Energy bounds for the spin-3/2 Heisenberg chain with bonds from the substitution A → AB, B → BABA

An infinite chain has spins Sₙ of length 3/2 (ħ = 1). A bond of type A adds −0.5 Sₙ·Sₙ₊₁ to H, and one of type B adds Sₙ·Sₙ₊₁. The letters are those of the infinite word that A → AB, B → BABA generates. Bound the ground-state energy per site, e.

Bounds are rounded outwards (lower ones down, upper ones up). Gaps come from the printed bounds.

The word begins ABBABABABAABBABAABBABAAB. The letter counts transform by [[1, 2], [1, 2]], with leading eigenvalue 3, so A and B have frequencies 1/2 and 1/2. Counting longer words in the substituted ones gives theirs likewise. Share each term equally among the windows of three spins that hold it. H is the sum of the windows' operators, so e is at least the mean of their lowest levels.

bonds | frequency | operator | lowest level
AA | 1/8 | −0.25 S₁·S₂ − 0.25 S₂·S₃ | −1.125
AB | 3/8 | −0.25 S₁·S₂ + 0.5 S₂·S₃ | −2.20532
BA | 3/8 | 0.5 S₁·S₂ − 0.25 S₂·S₃ | −2.20532
BB | 1/8 | 0.5 S₁·S₂ + 0.5 S₂·S₃ | −3

So e ≥ −2.1697.

On four spins equal shares give −2.1548. Shares may depend on the word, if they still add up along the chain. These optimized and rounded ones do better:

bonds | frequency | operator | lowest level
AAB | 1/8 | −0.25 S₂·S₃ | −0.5625
ABA | 1/4 | −0.25 S₁·S₂ + S₂·S₃ − 0.25 S₃·S₄ | −4.4106
ABB | 1/8 | −0.25 S₁·S₂ + 0.5 S₂·S₃ + 0.5 S₃·S₄ | −3.4899
BAA | 1/8 | −0.25 S₂·S₃ | −0.5625
BAB | 1/4 | 0 | 0
BBA | 1/8 | 0.5 S₁·S₂ + 0.5 S₂·S₃ − 0.25 S₃·S₄ | −3.4899

So e ≥ −2.1158.

From above, cut the chain into blocks in symmetrized ground states, so that cut bonds average to zero. For example, open blocks have ground energies −1.125 for A, −3.750 for B, −5.498 for AAB, −5.431 for ABA, −6.980 for ABB and −7.948 for BAB. Optimized cuts give e ≤ −1.499 for blocks of up to 2 spins, −1.815 for 4, −1.917 for 6 and −1.947 for 8. With up to six, the main blocks are ABBAB (42% of the spins), ABABB (25%) and BABAB (25%). After 6 substitutions A and B become blocks of 486 and 972 spins that tile the chain with the frequencies of A and B. On them, matrix-product states of bond dimension 16 have energies of at most −992.42 and −1984.17, so the mean energy over the mean length gives e ≤ −2.041.

In the optimized lower bounds below, each window may pass to the next any operator on their common spins, which can beat the shares printed above. A gap is the distance to −2.041, as a fraction of |e| ≈ 2.041.

spins | words | equal shares | gap | optimized | gap | time
3 | 4 | −2.1697 | 6.3% | −2.1697 | 6.3% | 0.2 s
4 | 6 | −2.1548 | 5.6% | −2.105 | 3.1% | 1 s
5 | 9 | −2.114 | 3.6% | −2.074 | 1.6% | 5 s

Hence −2.074 ≤ e ≤ −2.041. The lower bound comes from the optimized windows of five spins in this table, by a separate certificate that is not printed.